Weighted Anderson clusters for the spin-(1, 5/2) Heisenberg two-leg ladder

Each cell n ∈ ℤ has spins aₙ and bₙ of lengths 1 and 5/2 (ħ = 1), and

H = Σₙ [aₙ·aₙ₊₁ + bₙ·bₙ₊₁ + 2 aₙ·bₙ].

Bound the ground-state energy per cell, e, by sharing each coupling among its copies in a finite cluster, equally and then optimally.

Gaps and percentage ranges come from the printed, rounded bounds, and the ranges are rounded outwards (lower ends down, upper ends up).

If the translates of K add up to H, then e is at least K's lowest level. All bounds are verified and rounded outwards. On the consecutive sites a₁, b₁, a₂, b₂ (written a₁…b₂), equal shares give

K = a₁·a₂ + b₁·b₂ + a₁·b₁ + a₂·b₂.

For total spin 0, with a₁ + b₁ of length 3/2, 5/2 or 7/2, the matrix is [[−299/20, −14√6/15, 0], [−14√6/15, −1257/140, −20√3/21], [0, −20√3/21, −121/28]]. The lowest sectors of K begin at −15.75 for total spin 0 (3 multiplets), −14.75 for 1 (7), −12.75 for 2 (9) and −9.75 for 3 (9). So e ≥ −15.75.

On b₁…b₃, equal shares give

K = a₂·a₃ + (1/2) (b₁·b₂ + b₂·b₃) + a₂·b₂ + a₃·b₃.

The lowest sectors of K begin at −11.731 for total spin ½ (18 multiplets), −13.198 for 3/2 (33), −14.630 for 5/2 (42) and −12.720 for 7/2 (42). So e ≥ −14.630.

The lowest multiplet has ⟨b₁·b₂⟩ = −7.14 and ⟨b₂·b₃⟩ = −7.03; ⟨a₂·b₂⟩ = −3.10 and ⟨a₃·b₃⟩ = −3.25. To first order, moving part of a positive coupling to a copy with a higher mean raises the level. Optimizing and rounding gives

K = a₂·a₃ + 0.5 b₁·b₂ + 0.5 b₂·b₃ + 1.5 a₂·b₂ + 0.5 a₃·b₃.

The lowest sectors of K begin at −11.875 for total spin ½, −13.247 for 3/2, −14.601 for 5/2 and −13.094 for 7/2. So e ≥ −14.601. This cluster's −14.600 in the table below uses the shares before rounding.

Matrix-product states of bond dimension χ give e ≤ −13.534 (χ = 2), −13.947 (χ = 4), −14.055 (χ = 8), −14.092 (χ = 16), −14.101 (χ = 32) and −14.103 (χ = 48). For 5 of the 7 clusters tried, picked by their results, the table has the lower bound with equal shares, that level's total spin, and the bound with optimized shares. A gap is the distance to −14.103 as a fraction of |e| ≈ 14.103.

cluster | spins | states | equal shares | total spin | gap | optimized | gap | time
a₁…b₂ | 4 | 324 | −15.75 | 0 | 12% | −15.75 | 12% | 0.01 s
a₁…a₃ | 5 | 972 | −15.388 | 1 | 9.1% | −15.339 | 8.8% | 0.03 s
b₁…b₃ | 5 | 1944 | −14.630 | 5/2 | 3.7% | −14.600 | 3.5% | 0.03 s
b₁…a₄ | 6 | 5832 | −14.504 | 7/2 | 2.8% | −14.493 | 2.8% | 0.1 s
a₁…a₄ | 7 | 17496 | −14.538 | 5/2 | 3.1% | −14.465 | 2.6% | 0.4 s

So −14.465 ≤ e ≤ −14.103. The lower bound comes from the row a₁…a₄, whose shares are listed below. The cluster a₁…a₃, which cuts a₀·a₁, b₀·b₁ on the left and a₃·a₄, b₂·b₃, a₃·b₃ on the right, leaves an optimized gap of 1.236, which is 2.5 times the 0.497 of b₁…b₃, which cuts a₁·a₂, b₀·b₁, a₁·b₁ on the left and a₃·a₄, b₃·b₄ on the right. On b₁…b₃ optimizing gains 0.030. With the rest kept equal, reweighting bₙ·bₙ₊₁ alone recovers 3% of the unrounded gain; aₙ·bₙ alone, 99.8% (separate gains need not add up).

On a₁…a₄, the rounded shares below, listed from left to right, prove e ≥ −14.465. At the optimum, some state of the lowest level gives all copies of a term one mean. The means are uncertified.

term | copies' means at equal shares | new shares | common mean at the optimum | trial state
aₙ·aₙ₊₁ | −1.08, −1.06, −1.03 | 0.21, 0.46, 0.33 | −1.049 | −1.019
bₙ·bₙ₊₁ | −7.11, −7.11 | 0.49, 0.51 | −7.026 | −6.708
aₙ·bₙ | −3.31, −3.03, −3.22 | 0.2, 1.19, 0.61 | −3.194 | −3.188

The classical energy is −12.25, so fluctuations deepen it by 15.1 to 18.1%. Linear spin-wave theory gives −14.0122, above [−14.465, −14.103].

With coupling J on aₙ·bₙ, the cluster b₁…b₃ has these rounded best shares. The upper bounds use χ ≤ 16.

J | equal-share bound | shares of bₙ·bₙ₊₁ | aₙ·bₙ | e ≥ | e ≤
0.5 | −10.261 | 0.5, 0.5 | 0.4, 0.1 | −10.240 | −9.627
1 | −11.587 | 0.5, 0.5 | 0.75, 0.25 | −11.558 | −11.018
3 | −17.880 | 0.5, 0.5 | 2, 1 | −17.851 | −17.345
4 | −21.222 | 0.5, 0.5 | 2.75, 1.25 | −21.195 | −20.688